Bosons with three-body repulsion on the two-leg ladder at filling 2

Each site of the infinite two-leg ladder holds any number of bosons, n = b†b. A site has 2 leg bonds and 1 rung bond.
H = −Σ_leg K_ij − ½ Σ_rung K_ij + Σ u_i, with K_ij = b_i†b_j + h.c. and u = ½n(n − 1) + 2n(n − 1)(n − 2).
Bound e, the lowest energy per site at mean density ⟨n⟩ = 2.

Bounds and percentage ranges are rounded outwards (lower ends down, upper ends up). Gaps and other percentages come from the printed numbers.

Anderson's bound writes H as a sum of overlapping cluster Hamiltonians h, each at least its lowest level. A chemical potential handles the density: replacing u by v = u − 3n shifts e by −6. Each h conserves N = Σ n, so small N can be diagonalized (levels at or near the minimum are rounded down, to certified floors). For the tail of large N, h is bounded by a sum of one-site floors, since ±K_ij ≤ n_i + n_j.
A leg bond has h = −K₁₂ + 0.4(v₁ + v₂). On |2, 2⟩, |3, 1⟩, |4, 0⟩ (symmetrized) it is [−4, −2√3, 0; −2√3, 1.2, −2; 0, −2, 16.8]. For N = 0…4 the lowest levels are 0, −2.2, −4.21, −5.576, −5.7673. For whole n the floor is 0.8n³ − 2.2n² − 0.8n ≥ 3n − 10 on each end, so h ≥ 3N − 20, which is at least −5 from N = 5 on.
A rung bond has 1/2 times the h of a leg bond.
So e ≥ 6 − 5.7673 + 1/2 × (−2.8837) ≥ −1.210.

For the star of bonds around a site, let h be 0.67u − 4.32n at the centre, plus the mean of 0.31u − 1.62n − K over its 2 leg neighbours, plus 0.02u + 0.05n − 0.25K for its rung neighbour. For N = 0…12 the lowest levels are 0, −4.47, −8.331, −9.616, −10.731, −11.625, −12.155, −12.256, −12.2754, −12.057, −11.5, −10.587, −9.239. For whole n the floor is 1.34n³ − 3.685n² − 3.225n ≥ 2n − 14.47 on the centre, 0.31n³ − 0.8525n² − 0.7675n ≥ 2n − 7.605 on each of 2 tips and 0.04n³ − 0.11n² − 0.13n ≥ 2n − 8.4 on one tip, so h ≥ 2N − 38.08, which is at least −12.08 from N = 13 on. The stars add up to H with u replaced by u − 5.89n, so e ≥ 11.78 − 12.2754 ≥ −0.496.

Trial states bound e from above. The best Gutzwiller product of one-site states that was found has probabilities P(0), P(1), … ≈ 0.004, 0.132, 0.726, 0.136, 0.002, <0.001, … with |⟨b⟩| = 1.04. From its unrounded amplitudes, on-site energy 2.8722 and hopping −2.6926 give e ≤ 0.180. Products of clusters of 2 sites, holding 1/2 of the leg bonds, give 0.066. Matrix-product states of bond dimension 2, 4, 8 and 12 give 0.022, −0.102, −0.159 and −0.168.

In the table, a cluster's bonds first have equal weights within a class, each with its share of its ends. Then each u, n and bond gets its own weight. The chemical potential is optimized for every entry. Sectors up to the listed N are certified one by one, on symmetric states, which hold the lowest level by Perron–Frobenius. A double star is a bond and every bond that touches it. 'With all neighbours' adds every adjacent site, and all bonds among them. Gaps from the reweighted bounds to −0.168 are relative to T = 2.69, the size of the hopping energy in the matrix-product state.
clusters | sites | N ≤ | states in the largest sector | e ≥ (equal) | e ≥ (reweighted) | gap | seconds
bonds | 2, 2 | 24 | 13 | −1.210 | −1.210 | 39% | 0.3
stars | 4 | 12 | 252 | −0.555 | −0.495 | 12% | 0.5
4-rings | 4 | 12 | 119 | −0.736 | −0.736 | 21% | 0.1
double stars | 6, 6 | 21 | 32890 | −0.452 | −0.354 | 6.9% | 62
two 4-rings on one bond | 6 | 17 | 6666 | −0.439 | −0.385 | 8.1% | 4
bonds with all neighbours | 6, 6 | 21 | 32890 | −0.445 | −0.354 | 6.9% | 60

Once averaged over the lattice's symmetries, a state has the same ⟨n⟩, ⟨u⟩ and ⟨K⟩ throughout each class, and reweighting exploits that. The optimum of the equally weighted bonds with all neighbours has these uncertified averages (leaving out a cluster whose bonds' best weights are nearly 0, where any missing share lies):
part | averages | its best share of the class's u or K
α: 2 sites of degree 3 | ⟨n⟩ = 2.00, ⟨u⟩ = 2.52 | 0.79
β: 2 sites of degree 1 | ⟨n⟩ = 2.00, ⟨u⟩ = 2.13 | 0.14
γ: 2 sites of degree 2 | ⟨n⟩ = 2.00, ⟨u⟩ = 2.36 | 0.06
1 leg bond α–α | ⟨K⟩ = 2.17 | 0.49
2 leg bonds α–β | ⟨K⟩ = 2.43 | 0.50
2 rung bonds α–γ | ⟨K⟩ = 1.70 | 0.99
1 leg bond γ–γ | ⟨K⟩ = 2.61 | <0.01
After reweighting, ⟨u⟩ = 2.51 on sites, ⟨K⟩ = 2.34 on leg bonds and ⟨K⟩ = 2.09 on rung bonds. Leaving the weights of n, of u or of the bonds unoptimized gives −0.418, −0.437 or −0.429. With all weights free, also making equivalent sites agree on every P(n) up to n = 5 gives −0.353. Thus −0.353 ≤ e ≤ −0.168, and the Gutzwiller bound is too high by 12% to 20% of T.

With the hopping scaled by s, using reweighted two 4-rings on one bond:
s | e ≥ | Gutzwiller e ≤ | its largest |⟨b⟩|
1/4 | 0.929 | 1.000 | 0
1/2 | 0.690 | 1.000 | 0
3/4 | 0.251 | 0.760 | 0.86
5/4 | −1.166 | −0.554 | 1.12
3/2 | −2.041 | −1.378 | 1.17
2 | −3.955 | −3.186 | 1.23
As e is concave in s, the true hopping energy at s = 1 is at least (−2.041 + 0.168)/0.5 = −3.746 and at most (−0.168 − 0.69)/0.5 = −1.716.